Using the spin of an open shell in a 2-RDM bound: 7 electrons in 6 orbitals of the radical cation of oxirene with its C1–O bond stretched to 2.00 Å

C₂H₂O⁺, the radical cation of oxirene (SMILES C1=CO1, with its heavy atoms numbered from the left), with its C1–O bond stretched from 1.37 to 2.00 Å. It lies in the xy plane. Bond lengths in Å: C2–O 1.24. We keep 7 electrons in 6 atom-centred combinations of ROHF/cc-pVDZ orbitals of the doublet, and freeze the other 14. They are 1 = sp(O), 2 = p(O), 3 = pz(C2), 4 = pz(O), 5 = pz(C1), 6 = p(C1).

H = Σ h_pq E_pq + ½ Σ (pq|rs)(E_pq E_rs − δ_qr E_ps), where E_pq = a_p†a_q + b_p†b_q, and a and b annihilate up and down electrons. Our bounds are for this finite model, defined by these rounded integrals, with h_pq = h_qp, (pq|rs) = (qp|rs) = (rs|pq) and all others zero. All energies are in millihartree.
h11 = −4693, h22 = −4273, h33 = −2754, h44 = −4330, h55 = −2324, h66 = −2400, h12 = 15, h16 = −19, h26 = −63, h34 = −124, h35 = −120, h45 = −22
(11|11) = 895, (11|22) = 726, (11|33) = 324, (11|44) = 754, (11|55) = 228, (11|66) = 249, (22|22) = 765, (22|33) = 374, (22|44) = 712, (22|55) = 259, (22|66) = 285, (33|33) = 655, (33|44) = 375, (33|55) = 326, (33|66) = 324, (44|44) = 816, (44|55) = 249, (44|66) = 271, (55|55) = 624, (55|66) = 562, (66|66) = 627
(12|12) = 110, (13|13) = 3, (14|14) = 118, (16|16) = 1, (23|23) = 2, (24|24) = 39, (25|25) = 1, (26|26) = 3, (34|34) = 6, (35|35) = 5, (36|36) = 1, (46|46) = 2, (56|56) = 32
(11|12) = 1, (11|16) = −10, (11|26) = −12, (11|34) = −18, (11|35) = −2, (11|45) = 4, (22|12) = 2, (22|16) = −2, (22|26) = −7, (22|34) = −6, (22|35) = −2, (22|45) = 3, (33|12) = 3, (33|16) = −1, (33|26) = 4, (33|34) = −5, (33|35) = −4, (44|12) = 1, (44|16) = −1, (44|26) = −7, (44|34) = −8, (44|35) = −2, (44|45) = 3, (55|12) = −15, (55|16) = 10, (55|26) = −11, (55|35) = −1, (55|45) = 2, (66|12) = −19, (66|16) = 12, (66|26) = −12, (66|35) = −2, (66|45) = 3
(12|16) = −5, (12|26) = 3, (12|34) = 1, (12|35) = −2, (12|45) = −2, (13|14) = −11, (13|36) = −1, (13|46) = −1, (13|56) = 1, (14|23) = 1, (14|25) = −2, (14|36) = 1, (14|46) = 7, (14|56) = −2, (15|56) = 1, (16|26) = −1, (23|36) = 1, (23|46) = 1, (23|56) = 1, (24|36) = 1, (24|46) = −1, (24|56) = 1, (25|56) = −1, (26|34) = 1, (36|46) = 1

How cheaply can we narrow the window on the energy E of the lowest doublet, and how much comes from its spin alone? The variational 2-RDM (two-electron reduced density matrix) lower bound, or bootstrap, is a semidefinite program. Its unknowns are the one- and two-body moments (expectation values), and it minimizes ⟨H⟩ under conditions that the true state meets. The moments that it finds, the minimizer, need not be those of any state. They can be taken real, and averaged over spin rotations and the changes of orbitals' signs that leave H unchanged. For an open shell, averaging over rotations makes the program smaller but the bound weaker. We start with the sum rules ⟨N⟩ = 7, ⟨E_pq N⟩ = 7⟨E_pq⟩ and ⟨S²⟩ = ¾, and with ⟨O†O⟩ ≥ 0 for every O that removes two electrons (the P condition), adds two (Q) or moves one (G). Our plan from the start is to take the state with Sz = S in place of the average over rotations. In the first step we compare that with some cheap conditions, and then we set a target for the gap. At each later step we try further conditions, going on to larger ones, up to a limit, if none gains much. We shortlist them by their results, and from that list keep the cheapest that meets the target, or else the cheapest that gains at least two thirds as much as the best.

For orbital 1, say, α1 = a1†a1, β1 = b1†b1, α1′ = 1 − α1, n1 = E11, m1 = 2 − n1, q1 = n1 − 1, S1 is its spin, and s1 projects on single occupation. A configuration lists the number of electrons in each orbital. The upper bound comes from a trial state, here the lowest doublet eigenvector, at −17257.64. Its main configurations, with their weights rounded down, are 221110 42.1%, 220210 17.6%, 210211 10.5%, 211111 8.2%, 211201 4.9%, 220120 4.5%. Numbers are computed in floating point unless they are called proved. Proved bounds are rounded outwards. Unproved energies and gains can be off by 1 in their last digit, as we round them so that they add up. Working uses the printed numbers, an expectation value given without working uses the unrounded moments, and a 0 may be a small number rounded.

Step 1. P, Q and G give −17268.41, which leaves a gap of 10.77. We show a few of the moments, rounded, in units of 10⁻⁴. We mostly pick ones that differ a lot from the trial state's, or that a test below depends on.
moment | meaning | trial state | minimizer
n6 | electrons in p(C1) | 2742 | 3198
m2n6 | holes in p(O) times electrons in p(C1) | 2822 | 3255
q4q5 | excess electrons in pz(O) times excess electrons in pz(C1) | −810 | −1087
S2·S4 | spin correlation of p(O) and pz(O) | 40 | 100
S2·S6 | spin correlation of p(O) and p(C1) | −1933 | −2243
S5·S6 | spin correlation of pz(C1) and p(C1) | 83 | 180
E62 | an electron from p(O) to p(C1) | 6192 | 6322
Against the trial state, the minimizer changes the terms of H that move no electrons by −10.6. Among the others, it saves most on moving an electron from p(O) to p(C1) (−2.6), then an electron from pz(C2) to pz(C1) (−1.8).

In this step we search separately for inequalities that involve the total spin, and reserve up to two numbered tests for them, even if other kinds of test promise more. To find the other numbered tests, we scan thousands of simple inequalities and equations at the minimizer, and pick a few that it breaks, favouring short ones with a large estimated gain. For contrast, we sometimes add one that it meets.

(1) Let T = S2 + S6, the spin of p(O) and p(C1), and R = S − T. They must couple to spin ½, so T·S = ½(S² + T² − R²) is 0 if T² = 0, and otherwise has these ranges: T² = ¾, −¼ to ¾; T² = 2, −½ to 1. So T² − T·S ≥ 0.
⟨T·R⟩ = ⟨S1·S2 + S2·S3 + S2·S4 + S2·S5 + S1·S6 + S3·S6 + S4·S6 + S5·S6⟩ = −1 + 11 + 100 + (−106) + (−24) + 55 + (−92) + 180 = 123
With T·S = T² + T·R, ⟨T² − T·S⟩ = ⟨−T·R⟩ = −123, which is impossible. The trial state gives 32. Mixing in 123/155 ≈ 79% of the trial state would repair it, so alone it can close at most that much of the gap.

Erdahl's T2 condition is ⟨O†O + OO†⟩ ≥ 0 for any sum O of products of a creator followed by two annihilators. The three-body terms cancel.
(2) This tests the spins and occupations of p(O), pz(C1) and p(C1) with the T2 operators u = a5†a2a6, v = b5†a2b6 and w = b5†b2a6, writing (u,v) for ⟨u†v + vu†⟩.
(u,u) = ⟨α2α5′α6 + α2′α5α6′⟩ = ⟨¼ m2 + ¼ n6 + ¼ m2q5 − ¼ m2n6 − ¼ q5n6 − ⅓ S2·S5 + ⅓ S2·S6 − ⅓ S5·S6⟩ = 1
(v,v) = ⟨α2β5′β6 + α2′β5β6′⟩ = ⟨¼ m2 + ¼ n6 + ¼ m2q5 − ¼ m2n6 − ¼ q5n6 + ⅓ S2·S5 − ⅓ S2·S6 − ⅓ S5·S6⟩ = 1427
(w,w) = ⟨β2β5′α6 + β2′β5α6′⟩ = ⟨¼ m2 + ¼ n6 + ¼ m2q5 − ¼ m2n6 − ¼ q5n6 − ⅓ S2·S5 − ⅓ S2·S6 + ⅓ S5·S6⟩ = 1617
(u,v) = ⟨a5†b6†b5a6⟩ = ⟨−⅔ S5·S6⟩ = −120
(u,w) = ⟨a2†b5†b2a5⟩ = ⟨−⅔ S2·S5⟩ = 70
(v,w) = ⟨−a2†b6†b2a6⟩ = ⟨⅔ S2·S6⟩ = −1496
For O = 9u + 5v + 4w, (O,O) = 81(1) + 25(1427) + 16(1617) + 90(−120) + 72(70) + 40(−1496) = −3972, which is impossible. The trial state gives 1843. So alone it can close at most 3972/5815 ≈ 68% of the gap.

(3) An odd number of electrons in pz(C2), pz(O) and pz(C1) leaves a net spin. With Y = q3 + q4 + q5 and T = S3 + S4 + S5, Y + 2Tz is odd, so its square is at least 1, and averaging over rotations gives 3Y² + 4T² ≥ 3.
⟨Y²⟩ = ⟨3 − s3 − s4 − s5 + 2 q3q4 + 2 q3q5 + 2 q4q5⟩ = 30000 − 6275 − 5948 − 8132 + 2(−2951) + 2(−777) + 2(−1087) = 15
⟨T²⟩ = ⟨¾ s3 + ¾ s4 + ¾ s5 + 2 S3·S4 + 2 S3·S5 + 2 S4·S5⟩ = ¾(6275) + ¾(5948) + ¾(8132) + 2(−3426) + 2(−1785) + 2(1150) ≈ 7144
⟨3Y² + 4T² − 3⟩ = 3(15) + 4(7144) − 30000 = −1379, which is impossible. The trial state gives 76.

T1 is like T2, but for products of three annihilators. Braces limit O to some orbitals. Three sets in braces give the orbitals for each of O's three factors. We can ask that a few orbitals have a positive reduced density matrix, with only the electron numbers and spins that the other orbitals can complete. Its higher moments are new unknowns, shared with any other condition on those orbitals.
A condition's cost is its number of Lagrange multipliers: one for an equation or inequality, and r(r + 1)/2 for each spin block with r rows, which makes 2034 for P, Q and G. Its least eigenvalue is that of its matrix at the current minimizer, in the moments' units, with a row for each distinct product of operators. Its gain is the rise in the bound when we add it and solve again. A density matrix has a row for each allowed state. Higher moments are chosen to make the least eigenvalue as large as possible, even where kept conditions share them.
Instead of averaging over rotations, we can take the member |ψ⟩ of the multiplet with Sz = S. Its up and down moments are then separate unknowns, the sum rules say that N↑ − 4, N↓ − 3 and S₊ = Σ a_p†b_p annihilate it, and each block has one change in Sz instead of one spin.
To search for good orbitals for a type of condition, we estimate the gains of many choices, solve with up to three of the most promising, and list the best. Other candidates may just take the orbitals of a numbered test. In all we solve with 15 conditions, and list 11.
condition | cost | least eigenvalue | gain
(3) alone | 1 | – | 1.41
(1) alone | 1 | – | 0.69
(2) alone | 1 | – | 0.11
(1) for every choice of orbitals | 15 | – | 0.69
(3) for every choice of orbitals | 20 | – | 1.41
T2 on {1,6} | 39 | −0.20 | 0.00
density matrix of {2,5,6} | 104 | −4.5 | 0.50
T2 on {2,6}†{3,4}{3,4,5} | 157 | −124 | 2.86
T1 on {2,4,6}{2,3,5,6}{3,4,5,6} | 796 | −140 | 5.67
density matrix of {3,4,5,6} | 846 | −4.0 | 7.46
P, Q and G for Sz = S | 5772 | – | 7.67
Taking Sz = S gains most in this table, but we put a low cap on the others' cost. Adding all of T1 instead would gain 6.64 at a cost of 2695. As planned, we take Sz = S from now on, and the gap falls to 3.10. We set a target of 0.5.

Step 2.
moment | meaning | trial state | minimizer
α5 − β5 | spin density of pz(C1) | 7552 | 7486
α6 − β6 | spin density of p(C1) | 102 | 197
S2·S6 | spin correlation of p(O) and p(C1) | −1933 | −2065
S4·S6 | spin correlation of pz(O) and p(C1) | −40 | −111
E62 | an electron from p(O) to p(C1) | 6192 | 6232

The negative eigenvalues of the whole T1 matrix, over spin orbitals, add up to −681 in those units, with most weight on products of the orbitals 345 (9%), 234 (7%), 456 (7%) and 346 (7%). Those of T2 add up to −3537, led by 4†34 (3%), 3†45 (3%), 3†34 (3%) and 6†34 (3%).

(4) In a doublet, the spins of p(O) and pz(O) are correlated equally along every axis, since 3 S2z S4z − S2·S4 has spin 2, which can't couple ½ to ½.
⟨3 S2z S4z − S2·S4⟩ = ⟨−½ α2′α4 + ½ β2′α4 + ½ α2′β4 + a2†b4†b2a4 − ½ β2′β4⟩ = −½(1306) + ½(1258) + ½(1074) + (−84) − ½(938) = −40, which is impossible.

(5) X = α2′ + β3 + β4 − α6 takes integer values, so X(X − 1) ≥ 0.
⟨½X(X − 1)⟩ = ⟨α6 + α2′β3 + α2′β4 − α2′α6 + β3β4 − β3α6 − β4α6⟩ = 1582 + 378 + 1074 − 1494 + 2 − 416 − 1142 = −16, which is impossible. The trial state gives 6.6. So alone it can close at most 16/22.6 ≈ 71% of the gap.

T2′ extends T2 by letting each of its two squares add its own single annihilators, on any of the same orbitals, to O. Spin-resolved P, Q and G count only the part of O|ψ⟩ whose spin equals its Sz = M ≥ 0. With O′ = [S₊, O] and O″ = [S₊, O′], its squared norm is ⟨O†O⟩ − ⟨O′†O′⟩/(2M + 2) + ⟨O″†O″⟩/(2(2M + 2)(2M + 3)). The quadrupole sum rules say that all two-body operators of spin 2 have zero expectation in a doublet.
We solve with 15 conditions, and list 10.
condition | cost | least eigenvalue | gain
(5) alone | 1 | – | 0.04
T2 on {1,6} | 116 | −0.34 | 0.00
quadrupole sum rules | 120 | – | 0.29
density matrix of {3,4,5} | 218 | – | 0.62
T2 on {3,4,5}†{3}{3,4,5} | 504 | −48 | 0.27
T1 on {3}{2,3,4,5}{2,4,5,6} | 692 | −38 | 0.72
spin-resolved P | 786 | −2.9 | 0.01
spin-resolved Q | 786 | −17 | 0.17
T2′ on {3,4}†{4,5}{3,4,5} | 854 | −49 | 0.34
spin-resolved G | 3294 | −36 | 0.36
We keep the density matrix of {3,4,5}, and the gap falls to 2.48.

Step 3.
moment | meaning | trial state | minimizer
n6 | electrons in p(C1) | 2742 | 2928
α4 − β4 | spin density of pz(O) | 3051 | 3112
α5 − β5 | spin density of pz(C1) | 7552 | 7506
S2·S6 | spin correlation of p(O) and p(C1) | −1933 | −2081
E62 | an electron from p(O) to p(C1) | 6192 | 6254

The negative eigenvalues of T1 add up to −451, led by 456 (8%), 235 (7%), 346 (7%) and 256 (6%). Those of T2 add up to −2357, led by 6†26 (3%), 2†26 (3%), 3†56 (3%) and 5†23 (3%).

(6) In a doublet, the spins of p(O) and pz(C1) are correlated equally along every axis, since 3 S2z S5z − S2·S5 has spin 2, which can't couple ½ to ½.
⟨3 S2z S5z − S2·S5⟩ = ⟨−½ α2′α5 + ½ β2′α5 + ½ α2′β5 + a2†b5†b2a5 − ½ β2′β5⟩ = −½(1098) + ½(934) + ½(42) + 63 − ½(69) = −32.5, which is impossible.

We solve with 14 conditions, and list 9.
condition | cost | least eigenvalue | gain
T2 on {1,6} | 116 | −0.31 | 0.00
quadrupole sum rules | 120 | – | 0.10
density matrix of {2,4,6} | 218 | – | 0.06
T2 on {2,6}†{3}{3,4,5} | 230 | −34 | 0.35
T2′ on {2,6}†{3}{3,4,5} | 620 | −34 | 0.36
T1 on {2,6}{3,4,5}{3,4,5} | 642 | −39 | 0.67
spin-resolved Q | 786 | −13 | 0.05
spin-resolved P | 786 | −5.5 | 0.00
spin-resolved G | 3294 | −33 | 0.22
We keep T1 on {2,6}{3,4,5}{3,4,5}, and the gap falls to 1.81.

Step 4. The unit is now 10⁻⁵.
moment | meaning | trial state | minimizer
n6 | electrons in p(C1) | 27416 | 28682
α5 − β5 | spin density of pz(C1) | 75515 | 75149
α6 − β6 | spin density of p(C1) | 1023 | 1337
S2·S6 | spin correlation of p(O) and p(C1) | −19330 | −20139
E62 | an electron from p(O) to p(C1) | 61920 | 62247
Against the trial state, the minimizer changes the terms of H that move no electrons by −1.01. Among the others, it saves most on moving an electron from p(O) to p(C1) (−0.65), then a pair from sp(O) to pz(O) (−0.34).

The negative eigenvalues of T1 add up to −1500, led by 256 (10%), 266 (10%), 345 (9%) and 334 (6%). Those of T2 add up to −8273, led by 3†26 (4%), 6†34 (3%), 6†26 (3%) and 2†26 (2%).

(7) This tests the amplitude for moving an electron from sp(O) to p(O) with the T2 operators u = a3†b2b6, v = a5†b2b6, w = a4†b2b6 and x = a3†b1b6.
(u,u) = ⟨β2α3′β6 + β2′α3β6′⟩ = ⟨β6 + β2′α3 − β2′β6 − α3β6⟩ = 70
(v,v) = ⟨β2α5′β6 + β2′α5β6′⟩ = ⟨β6 + β2′α5 − β2′β6 − α5β6⟩ = 93
(w,w) = ⟨β2α4′β6 + β2′α4β6′⟩ = ⟨β6 + β2′α4 − β2′β6 − α4β6⟩ = 77
(x,x) = ⟨β1α3′β6 + β1′α3β6′⟩ = ⟨β6 + β1′α3 − β1′β6 − α3β6⟩ = 8176
(u,v) = ⟨a5†a3β2′ − a5†a3β6⟩ = −15
(u,w) = ⟨a4†a3β2′ − a4†a3β6⟩ = −18
(u,x) = ⟨−b2†b1α3 + b2†b1β6⟩ = −746
(v,w) = ⟨a5†a4β2′ − a5†a4β6⟩ = 21
(v,x) = ⟨−a5†b1†b2a3⟩ = 681
(w,x) = ⟨−a4†b1†b2a3⟩ = 419
For O = 6u − 4v − 2w + x, (O,O) = 36(70) + 16(93) + 4(77) + 8176 − 48(−15) − 24(−18) + 12(−746) + 16(21) − 8(681) − 4(419) = −2096, which is impossible. The trial state gives 1345.

(8) W = 8 S1·S6 + 3 S1·S4 vanishes unless sp(O) has an unpaired electron. If only orbital 6 has one too, W ≥ −6, and if only 4 has, W ≥ −9/4. If both have, W is 11/4 in the quartet and −25/4 or ¾ in the doublets. So W ≥ −(25/4) s1.
⟨(25/4) s1 + 8 S1·S6 + 3 S1·S4⟩ = (25/4)(348) + 8(−255) + 3(−17) = 84, so it holds. The trial state gives 150.

We solve with 32 conditions, and list 12. From a long list like this one we also drop some at random, but never the best of all.
condition | cost | least eigenvalue | gain
(7) with any coefficients | 10 | −37 | 0.01
quadrupole sum rules | 120 | – | 0.09
density matrix of {1,4,6} | 218 | – | 0.02
T2 on {3,4,5}†{6}{1,2} | 384 | −42 | 0.02
T2′ on {2,6}†{3}{3,4,5} | 620 | −39 | 0.01
spin-resolved Q | 786 | −25 | 0.03
spin-resolved P | 786 | −3.4 | 0.00
T2′ on {1,2,6}†{3,5}{3,4,5} | 2160 | −83 | 0.14
spin-resolved G | 3294 | −50 | 0.09
T1 on {3,6}{1,2,4,5,6}{1,3,4,5,6} | 4432 | −141 | 0.29
all of T1 | 8610 | −184 | 0.52
T2′ on {2,3,5,6}†{3,4,5}{3,4,5,6} | 9530 | −119 | 0.56
The last addition has cut the gain of T2′ on {2,6}†{3}{3,4,5} from 0.36 to 0.01. We keep all of T1, and the gap falls to 1.29.

Step 5. The unit is now 10⁻⁴.
moment | meaning | trial state | minimizer
n6 | electrons in p(C1) | 2742 | 2857
α5 − β5 | spin density of pz(C1) | 7552 | 7520
α6 − β6 | spin density of p(C1) | 102 | 127
S2·S6 | spin correlation of p(O) and p(C1) | −1933 | −2011
E62 | an electron from p(O) to p(C1) | 6192 | 6227

The negative eigenvalues of T2 add up to −206, led by 6†26 (6%), 2†26 (4%), 5†35 (3%) and 5†25 (3%).

(9) In a doublet, the spins of pz(C2) and pz(C1) are correlated equally along every axis, since 3 S3z S5z − S3·S5 has spin 2, which can't couple ½ to ½.
⟨3 S3z S5z − S3·S5⟩ = ⟨½ α3α5 − ½ β3α5 − ½ α3β5 + a3†b5†b3a5 + ½ β3β5⟩ = ½(1859) − ½(3579) − ½(406) + 1058 + ½(1) = −4.5, which is impossible.

We solve with 10 conditions, and list 8.
condition | cost | least eigenvalue | gain
quadrupole sum rules | 120 | – | 0.09
density matrix of {1,2,6} | 218 | – | 0.02
spin-resolved P | 786 | −0.07 | 0.00
spin-resolved Q | 786 | −1.4 | 0.02
T2 on {1,2,6} | 1422 | −2.1 | 0.02
spin-resolved G | 3294 | −3.5 | 0.06
T2′ on {2,3,5,6}†{3,4,5}{3,4,5,6} | 9530 | −6.4 | 0.28
T2′ on {2,4,5,6}†{2,3,4,6}{2,3,4,5,6} | 23102 | −15 | 0.50
We keep T2′ on {2,4,5,6}†{2,3,4,6}{2,3,4,5,6}, and the gap falls to 0.79.

Step 6. The unit is now 10⁻⁵.
moment | meaning | trial state | minimizer
n6 | electrons in p(C1) | 27416 | 27988
α5 − β5 | spin density of pz(C1) | 75515 | 75287
α6 − β6 | spin density of p(C1) | 1023 | 1103
S2·S6 | spin correlation of p(O) and p(C1) | −19330 | −19680
E62 | an electron from p(O) to p(C1) | 61920 | 62044

The negative eigenvalues of T2 add up to −1228, led by 1†16 (5%), 1†13 (5%), 6†26 (4%) and 1†15 (4%).

(10) In a doublet, the spins of sp(O) and p(O) are correlated equally along every axis, since S1·S2 − 3 S1z S2z has spin 2, which can't couple ½ to ½.
⟨S1·S2 − 3 S1z S2z⟩ = ⟨−½ α1′α2′ + ½ β1′α2′ + ½ α1′β2′ − a1†b2†b1a2 − ½ β1′β2′⟩ = −½(0) + ½(6) + ½(9) − 7 − ½(9) = −4, which is impossible.

(11) The spin of p(C1) can couple to sp(O) only while that holds one electron, and S1·S6 is −¾ in a singlet and ¼ in a triplet. So S1·S6 ≥ −¾ s1.
⟨¾ s1 + S1·S6⟩ = ¾(343) + (−251) = 6.25, so it holds. The trial state gives 13.8.

condition | cost | least eigenvalue | gain
(11) alone | 1 | – | 0.00
quadrupole sum rules | 120 | – | 0.05
spin-resolved P | 786 | −0.91 | 0.00
spin-resolved Q | 786 | −22 | 0.01
density matrices of {1,2,5}, {1,2,6}, {1,4,6} and {1,5,6} | 872 | – | 0.02
spin-resolved G | 3294 | −18 | 0.05
T2 on {1,2,6}†{1,2,6}{1,3,4,6} | 8412 | −12 | 0.01
T2 on {2,3,4,5,6} | 33350 | −32 | 0.11
T2′ on {1,3,4,5,6}†{2,3,4,5,6}{1,2,3,4,5,6} | 74606 | −82 | 0.46
We keep T2′ on {1,3,4,5,6}†{2,3,4,5,6}{1,2,3,4,5,6}, and the gap falls to 0.33.

That meets the target. All three spin-resolved conditions and the quadrupole sum rules, in place of our additions, would leave 2.40. Leaving out each addition in turn would lose 0.00, 0.00, 0.03, 0.00 and 0.46. So T2′ on {2,4,5,6}†{2,3,4,6}{2,3,4,5,6}, the costliest that the target can spare, could now be dropped, which would save 23102 and leave a gap of 0.33. For comparison, P, Q and G for Sz = S would leave 1.35 with all of T1 at a cost of 8610, or 0.22 with all of T2′ at a cost of 109632.

For the conditions that we kept, the Lagrange multipliers write H as a constant plus terms with nonnegative expectation values (a sum-of-squares certificate, too long to print). Rounding them and the trial state, checking in exact arithmetic and rounding the result outwards proves −17257.98 ≤ E ≤ −17257.63.
Evaluating the certificate in the trial state shows where the remaining gap is, rounded so as to add up: 0.02 in P, 0.02 in Q, 0.02 in G, 0.02 in all of T1 and 0.25 in T2′ on {1,3,4,5,6}†{2,3,4,5,6}{1,2,3,4,5,6}. The other conditions have under 0.01 each.